Zero-point energy of ¹¹B³⁵Cl⁺ from local energies

The ²Σ⁺ state of ¹¹B³⁵Cl⁺, not rotating and with electron spin ignored, is modelled in cm⁻¹ on the whole line by

H = −7.268 d²/dx² + V, V = 44640y² + 1700y³ + 900y⁴, y = 1 − e⁻ˣ < 1.

Here x = 1.9(r − 1.604) for a bond length r in Å, and the reduced mass 8.3732 u gives the kinetic coefficient K = 7.268. V was fitted to CCSD(T)/def2-TZVPP energies from 1.39 to 1.94 Å (rms error 10 cm⁻¹ about its unrounded minimum) and made to keep a single well outside that range; the rounded numbers define H.

Enclose the lowest eigenvalue E₀, and test the spectroscopic formulas for ¹¹B³⁵Cl⁺ against it. All claims are about this model, not about experiment.

Bounds, including any figure marked "at least", are rounded outwards (lower ones down, upper ones up). Slacks and percentages come from the printed numbers.

Expanding, V = 44640(x² − 0.9619x³ + 0.5464x⁴ + …). Perturbation theory then gives levels Y₀₀ + ωₑ(v + ½) − ωₑxₑ(v + ½)², with ωₑ = 2√(7.268·44640) = 1139.198876, ωₑxₑ = 6.652790 and Dunham's constant Y₀₀ = 0.018046.

A Morse curve D(y − η)² has levels (2v + 1)√(KD)(1 − η) − K(v + ½)². With D = 43859 and η = −0.00024, V minus that curve is about −0.002526 − 21.05y + 781y² + 1700y³ + 900y⁴, which is at least −0.15 (lowest at y = 0.013). So

E₀ ≥ √(7.268·43859)·1.00024 − 7.268/4 − 0.15 ≥ 562.7.

For A = d/dx + W(y), H = K A†A + U with U = V − KW² + K(1 − y)dW/dy, so E₀ ≥ min U. A linear W repeats the Morse comparison. A term wy² in W would cancel the 1700y³ at w ≈ 1.49, and keeps U bounded below for |w| < √(900/7.268) = 11.1. Take

W = −0.48097 + 78.37y + 1.49y²,
U ≈ 567.9118 − 0.02008y − 10.26y² + 2.612y³ + 883.9y⁴.

U has minima 567.8824 at y = −0.077 and 567.8817 at y = 0.076, so E₀ ≥ 567.881. That removes 99% of the Morse bound's slack. It is still 0.073 under the best upper bound below, 567.953907. In an uncertified grid solution the discarded K⟨A†A⟩ accounts for 2.7×10⁻⁵ cm⁻¹, and the rest is the mean of U above the bound.

From above, take φ = exp(−77.93x − 78.4e⁻ˣ). Integrating by parts, 156.8⟨yⁿ⁺¹⟩ = (0.94 − n)⟨yⁿ⟩ + n⟨yⁿ⁻¹⟩, so ⟨y⟩ = 0.005995, ⟨y²⟩ = 0.0063752571, ⟨y³⟩ = 3.337×10⁻⁵ and ⟨y⁴⟩ = 0.00012154. The kinetic energy is 7.268·77.93/2, and

E₀ ≤ ⟨H⟩ ≈ 283.19762 + 284.59147 + 0.05672 + 0.10938, at most 567.9553.

The local energy Hφ/φ ≈ 568.21 − 34.19y − 33.2y² + 1700y³ + 900y⁴ has variance σ² = 4.3992. Also V ≥ 43900(y + 0.0007)² − 2, which puts E₁ above 1677. Temple's inequality, E₀ ≥ ⟨H⟩ − σ²/(E₁ − ⟨H⟩), then lowers ⟨H⟩ by 4.3992/(1677 − 567.9553) ≈ 0.00397, to E₀ ≥ 567.9512.

Now multiply φ by a polynomial F(y). Any positive ψ gives Barta's bound E₀ ≥ min Hψ/ψ, which is the factorization with W = −ψ′/ψ; a linear program chooses F for it. Temple's bound uses the F of lowest energy (Ritz's). Each slack is the distance below 567.953907, relative to the anharmonic shift |E₀ − ωₑ/2| = 1.65.

degree ≤ | Barta | slack | Temple | slack | Ritz (upper) | time
0 | −658.6 | 74300% | 567.9512 | 0.16% | 567.9553 | 300 ms
2 | 564.8 | 191% | 567.9514 | 0.15% | 567.9552 | 400 ms
4 | 567.74 | 13% | 567.953900 | 0.00042% | 567.953908 | 400 ms
6 | 567.9465 | 0.45% | 567.953906 | 6.1×10⁻⁵% | 567.953907 | 600 ms
8 | 567.95366 | 0.015% | 567.953906 | 6.1×10⁻⁵% | 567.953907 | 1.2 s

Barta's certificate for degree ≤ 6 is F = 1 + 0.011105y + 0.01813y² − 0.4826y³ − 0.564y⁴ − 0.381y⁵ + 0.4y⁶. Its local energy dips to 567.94718 at y = −0.163, 567.94653 at y = −0.017 and 567.94655 at y = 0.117, while φ has an rms width of 0.080 in y. Sturm's theorem shows that neither F nor (H − 567.9465)(Fφ)/φ has a root with y ≤ 1.

Barta's bound passes Temple's for φ alone at degree 8. For ¹¹B³⁵Cl⁺ the best enclosure is 567.953906 ≤ E₀ ≤ 567.953907 cm⁻¹. Hence ωₑ/2 = 569.60 is too high by at least 1.6, ωₑ/2 − ωₑxₑ/4 = 567.9362 is too low by at least 0.017 and ωₑ/2 − ωₑxₑ/4 + Y₀₀ = 567.954287 is too high by at least 0.00037.

Gaps and ratios use the printed bounds unless stated. Intermediate decimals and uncertified values are each rounded from full precision. The final lower bound is the table's at degree 6, and the worked certificates are lower rungs.